Bounds on BeH₄⁶⁺ (centred tetrahedron, R = 1.5 bohr) carried over from other molecules

Two electrons move in the continuum around fixed nuclei: H(1), H(2), H(3) and H(4) form a regular tetrahedron, at a distance R from Be at its centre, where R = 1.5. In atomic units Ĥ = h₁ + h₂ + 1/r₁₂, with h = −∇²/2 − 4/r_Be − 1/r_H(1) − 1/r_H(2) − 1/r_H(3) − 1/r_H(4). Energies omit the nuclear repulsion, 4·4/1.5 + 6·1/2.45 ≈ 13.116. The point group is Td, with Be at (0, 0, 0) and H(1) at (0.87, 0.87, 0.87) and the others placed by symmetry. How well do certified results for other charges and sizes bound the energy E of its lowest singlet and triplet, with no new integral?

Bounds are rounded outwards (lower ones down, upper ones up), with L/κ and its weighted sum rounded down and the cost of missing charge up. Percentages come from the printed numbers.

Let another molecule have the certified lower bound L, and fit on some of these centres when enlarged κ times. Scaling gives κT − ΣZ/r + 1/r₁₂ ≥ L/κ with its charges Z, where T is the kinetic energy. Averaging over equivalent placings shares those charges out. From a library of solved molecules of comparable charge and size, a linear program picks some, with weights w that use no more repulsion than Ĥ has (Σw ≤ 1), and leave a share t = 1 − Σwκ ≥ 0 of T. If charges totalling z are missing once w is rounded down, they and tT are bounded like a hydrogenic atom, which costs z²/t for singlets and 5z²/(8t) for triplets. Then E is at least Σ wL/κ less that cost. Each row names a molecule, its charges and the centres that it is put on, and κ is the first two centres' distance here over that in the molecule (rounded up if irrational). The linear program is run with molecules of up to two, four and then five centres, and a run is left out if it closes under a tenth of the remaining gap to the direct upper bound below.

singlets of diatomics | L | κ | Z at Be | Z at H(1) | L/κ | w
Be₂⁶⁺ (4, 4) on Be, H(1) | −20.757 | 1.5/1.5 = 1 | 4 | 1 | −20.757 | 1
weighted sum |  | 1 | 4 | 1 | −20.7570 | 1

No charge is missing, so E ≥ −20.7570.

singlets of up to five centres | L | κ | Z at Be | Z at H(1) | L/κ | w
HeH₄⁴⁺ (2, 1, 1, 1, 1) on Be, H(1), H(2), H(3), H(4) | −5.575 | 1.5/3 = 0.5 | 2 | 1 | −11.150 | 1
weighted sum |  | 0.5 | 2 | 1 | −11.1500 | 1

With z = 2 and t = 0.5, E ≥ −11.1500 − 8.0000 = −19.1500. From above, the library's best singlet trial function for this shape, that of HeH₄⁴⁺ (2, 1, 1, 1, 1) on Be, H(1), H(2), H(3), H(4), with κ = 0.5, has T ≤ 2.894, 1/r₁₂ ≤ 0.940 and Σ1/r ≥ 3.363 at Be and 0.669 at H(1)/H(2)/H(3)/H(4), so E ≤ 2.894/0.5² + (0.940 − 4·3.363 − 4·0.669)/0.5 ≤ −18.800.

triplets of diatomics | L | κ | Z at Be | Z at H(1) | L/κ | w
Be₂⁶⁺ (4, 4) on Be, H(1) | −20.686 | 1.5/1.5 = 1 | 4 | 1 | −20.686 | 1
weighted sum |  | 1 | 4 | 1 | −20.6860 | 1

No charge is missing, so E ≥ −20.6860.

triplets of up to four centres | L | κ | Z at Be | Z at H(1) | L/κ | w
LiHe³⁺ (3, 2) on Be, H(1) | −8.111 | 1.5/2.5 = 0.6 | 3 | 0.5 | −13.519 | 0.162
BLi⁶⁺ (5, 3) on Be, H(1) | −21.731 | 1.5/1.5 = 1 | 5 | 0.75 | −21.731 | 0.286
CBe⁸⁺ (6, 4) on Be, H(1) | −33.279 | 1.5/1.25 = 1.2 | 6 | 1 | −27.733 | 0.346
He₃H⁵⁺ (2, 2, 2, 1) on H(1), H(2), H(3), H(4) | −7.737 | 2.44949/2.5 ≈ 0.9798 | 0 | 1.75 | −7.897 | 0.204
weighted sum |  | 0.9982792 | 3.992 | 0.9985 | −19.6118 | 0.998

With z = 0.008 + 4·0.0015 and t = 0.0017208, E ≥ −19.6118 − 0.0712 = −19.6830.

triplets of up to five centres | L | κ | Z at Be | Z at H(1) | L/κ | w
HeH₄⁴⁺ (2, 1, 1, 1, 1) on Be, H(1), H(2), H(3), H(4) | −4.812 | 1.5/3 = 0.5 | 2 | 1 | −9.624 | 1
weighted sum |  | 0.5 | 2 | 1 | −9.6240 | 1

With z = 2 and t = 0.5, E ≥ −9.6240 − 5.0000 = −14.6240. From above, the library's best triplet trial function for this shape, that of HeH₄⁴⁺ (2, 1, 1, 1, 1) on Be, H(1), H(2), H(3), H(4), with κ = 0.5, has T ≤ 2.678, 1/r₁₂ ≤ 0.366 and Σ1/r ≥ 2.454 at Be and 0.736 at H(1)/H(2)/H(3)/H(4), so E ≤ 2.678/0.5² + (0.366 − 4·2.454 − 4·0.736)/0.5 ≤ −14.076.

Solving this system directly shows the losses. In brackets is each bound's distance from the direct upper bound, relative to the ionization energy (the ion's ground energy, from a separate trial function, less this level's upper bound: −10.667 + 18.989 = 8.322 for ¹A₁, −10.667 + 14.421 = 3.754 for ³A₁):

spin | direct enclosure | direct, without electron repulsion | carried lower bounds | carried upper bound
singlet | [−18.9899165, −18.9898606] | −21.336 (28%) | −20.7570 (21%), −19.1500 (1.9%) | −18.800 (2.3%)
triplet | [−14.421591, −14.421021] | −15.292 (23%) | −20.6860 (167%), −19.6830 (140%), −14.6240 (5.4%) | −14.076 (9.2%)

The carried bounds alone put the triplet at least 4.1760 above the singlet.